Handy–Bessis bounds for a superconducting island with Josephson energy −8 cos φ + 0.4 cos 2φ + 3 cos 3φ − 0.8 sin 3φ

A superconducting island has H = 4n² + V in units of its charging energy e²/2C, with V = −8 cos φ + 0.4 cos 2φ + 3 cos 3φ − 0.8 sin 3φ. The phase φ has period 2π, and n = −i d/dφ counts Cooper pairs, with no cut-off. V has a local minimum of −8.34 at φ ≈ 0.779; a local minimum of −7.44 at φ ≈ −0.919; a local minimum of 5.24 at φ ≈ 3.01; a local maximum of −4.46 at φ ≈ −0.113; a local maximum of 7.27 at φ ≈ 2.28; a local maximum of 8.40 at φ ≈ −2.42. Bound the lowest level, E₀.

Bounds, including derived ones, are rounded outwards (lower ones down, upper ones up). Widths come from the printed numbers.

The lowest state has no node, so cₜ = ∫ψ cos tφ dφ and sₜ = ∫ψ sin tφ dφ are the moments of a positive measure. For a test function h, (H − E)h = R with
  R = −4h″ + (−8 cos φ + 0.4 cos 2φ + 3 cos 3φ − 0.8 sin 3φ − E)h.
At E = E₀, ∫Rψ dφ = 0. Taking h = cos tφ and sin tφ gives
  1.5cₜ₊₃ + 0.2cₜ₊₂ − 4cₜ₊₁ + [4t² − E]cₜ − 4cₜ₋₁ + 0.2cₜ₋₂ + 1.5cₜ₋₃ − 0.4sₜ₊₃ + 0.4sₜ₋₃ = 0
  0.4cₜ₊₃ − 0.4cₜ₋₃ + 1.5sₜ₊₃ + 0.2sₜ₊₂ − 4sₜ₊₁ + [4t² − E]sₜ − 4sₜ₋₁ + 0.2sₜ₋₂ + 1.5sₜ₋₃ = 0
With c₀ = 1, in terms of E, c₁, s₁, c₂, s₂ and c₃,
  s₃ = −1.25E − 10c₁ + 0.5c₂ + 3.75c₃
  s₄ = (−320 + 75E + 936c₁ − 80Ec₁ − 1140s₁ + 300Es₁ − 110c₂ + 1618s₂ − 209c₃)/482
  c₄ = (600 + 10E − 550c₁ + 150Ec₁ − 152s₁ + 40Es₁ + 387c₂ + 280s₂ − 60c₃)/241
  s₅ = (11528 − 181795E − 1474080c₁ + 2400Ec₁ + 210853s₁ − 4180Es₁ + 231286c₂ − 9640Ec₂ − 600430s₂ + 36150Es₂ + 506345c₃)/58081
  c₅ = (−23950 − 48800E − 278613c₁ − 4180Ec₁ + 76600s₁ − 2400Es₁ − 570290c₂ + 36150Ec₂ − 169112s₂ + 9640Es₂ + 291836c₃)/58081

Their Toeplitz matrix must be positive. Where that fails, some h has R > 0, which the integral above forbids at E₀. At E = −5,
  h = 9 + 5 cos φ + cos 2φ − cos 3φ + 0.3 sin 3φ
  h″ = −5 cos φ − 4 cos 2φ + 9 cos 3φ − 2.7 sin 3φ
  R = 23.58 − 28.7 cos φ − 0.34 sin φ + 16.1 cos 2φ − 3.2 sin 2φ − 17 cos 3φ + 5.1 sin 3φ + 11.7 cos 4φ − 3.2 sin 4φ + 1.3 cos 5φ − 0.34 sin 5φ − 1.38 cos 6φ + 0.85 sin 6φ
R is positive, with minimum 0.12 at φ ≈ 0.599. As h > 0 too, the local energy E + R/h exceeds E, and E₀ > −5 (Barta).
At E = −2,
  h = −24 − 30 cos φ + 2 sin φ − 3 cos 2φ + cos 3φ
  h″ = 30 cos φ − 2 sin φ + 12 cos 2φ − 9 cos 3φ
  R = 72.9 + 13.7 cos φ + 12.8 sin φ + 6.6 cos 2φ + sin 2φ − 28 cos 3φ + 19.6 sin 3φ − 48.8 cos 4φ + 15 sin 4φ − 4.3 cos 5φ + 1.2 sin 5φ + 1.5 cos 6φ − 0.4 sin 6φ
R is positive, with minimum 5.0 at φ ≈ −0.124. Here h changes sign at φ ≈ −2.68 and 2.42. Kept only where h < 0, so that hR < 0, the test function is a trial state of energy below E, so E₀ < −2.
The table has the best bounds found as more moments are used, each with an exactly checked h. Diagonalization guides the search for E. The interval's width is relative to the first excitation energy, E₁ − E₀ ≈ 5.69.

moments up to | matrix size | E₀ | width | seconds
harmonic 4 | 5 | [−6.8, −0.3] | 1.1 | 0.02
harmonic 6 | 7 | [−4.9, −2.8] | 0.37 | 0.02
harmonic 8 | 9 | [−4.19, −4.01] | 0.032 | 0.04
harmonic 10 | 11 | [−4.1016, −4.0987] | 5.1×10⁻⁴ | 0.06
harmonic 12 | 13 | [−4.10032, −4.09993] | 6.9×10⁻⁵ | 0.08
harmonic 14 | 15 | [−4.1001257, −4.1001185] | 1.3×10⁻⁶ | 0.1
harmonic 16 | 17 | [−4.10012214, −4.10012206] | 1.4×10⁻⁸ | 0.2

E₀ is concave in the coefficient of cos φ in V, with slope ⟨cos φ⟩. The same method gives E₀ ≥ −4.3784571 at −8.4 and E₀ ≥ −3.8249042 at −7.6. The chords to E₀ ≤ −4.10012206 at −8 put ⟨cos φ⟩ in [0.6880, 0.6959], and diagonalization gives 0.6920.

Perturbation theory about the free island multiplies its lowest state by 1 + h₁ + h₂ + …, with
  h₁ = (720 cos φ − 9 cos 2φ − 30 cos 3φ + 8 sin 3φ)/360
Its partial sums, of the terms as rounded, compare with the best bounds on E₀ as follows.

order | energy term | sum | (sum − nearer bound)/(E₁ − E₀)
0 and 1 | 0 | 0 | 0.72
2 | −293/36 ≈ −8.14 | −8.14 | −0.71
3 | 29/60 ≈ 0.48 | −7.66 | −0.63
4 | ≈ 15.48 | 7.82 | 2.1
5 | ≈ −2.73 | 5.09 | 1.6
6 | ≈ −60.28 | −55.19 | −9.0

Let E* be the lowest level for V = −8 cos φ + 0.4 cos 2φ + 1.5 cos 3φ − 0.8 sin 3φ. With test functions h,
  R = −4h″ + (−8 cos φ + 0.4 cos 2φ + 1.5 cos 3φ − 0.8 sin 3φ − E)h
  0.75cₜ₊₃ + 0.2cₜ₊₂ − 4cₜ₊₁ + [4t² − E]cₜ − 4cₜ₋₁ + 0.2cₜ₋₂ + 0.75cₜ₋₃ − 0.4sₜ₊₃ + 0.4sₜ₋₃ = 0
  0.4cₜ₊₃ − 0.4cₜ₋₃ + 0.75sₜ₊₃ + 0.2sₜ₊₂ − 4sₜ₊₁ + [4t² − E]sₜ − 4sₜ₋₁ + 0.2sₜ₋₂ + 0.75sₜ₋₃ = 0
  s₃ = −1.25E − 10c₁ + 0.5c₂ + 1.875c₃
  s₄ = (−1280 + 150E + 2544c₁ − 320Ec₁ − 2280s₁ + 600Es₁ − 860c₂ + 2722s₂ − 161c₃)/578
  c₄ = (1200 + 40E − 940c₁ + 300Ec₁ − 608s₁ + 160Es₁ + 1023c₂ + 880s₂ − 120c₃)/289
At E = −4.8,
  h = 26 + 20 cos φ + 3 cos 2φ − cos 3φ + sin 3φ
  h″ = −20 cos φ − 12 cos 2φ + 9 cos 3φ − 9 sin 3φ
  R = 44.25 − 37.95 cos φ − sin φ + 11.8 cos 2φ − 12 sin 2φ − 9.8 cos 3φ + 20 sin 3φ + 19.6 cos 4φ − 12 sin 4φ + 2.05 cos 5φ − sin 5φ − 0.35 cos 6φ + 1.15 sin 6φ
R is positive, with minimum 1.7 at φ ≈ −0.728. Also h > 0, so E* > −4.8.
At E = −3,
  h = −325 − 400 cos φ − 30 sin φ − 50 cos 2φ − 10 sin 2φ + cos 3φ − 10 sin 3φ
  h″ = 400 cos φ + 30 sin φ + 200 cos 2φ + 40 sin 2φ − 9 cos 3φ + 90 sin 3φ
  R = 619.75 − 113.3 cos φ − 138.5 sin φ + 228 cos 2φ + 152.5 sin 2φ − 328.5 cos 3φ − 96 sin 3φ − 326 cos 4φ + 175.5 sin 4φ − 41.3 cos 5φ + 10.5 sin 5φ − 3.25 cos 6φ − 7.9 sin 6φ
R is positive, with minimum 16 at φ ≈ −0.0671. Here h changes sign at φ ≈ −2.50 and 2.80, so E* < −3.
Moments up to harmonic 16 put E* in [−4.09606673, −4.09606671], and E* − E₀ in [0.00405533, 0.00405543].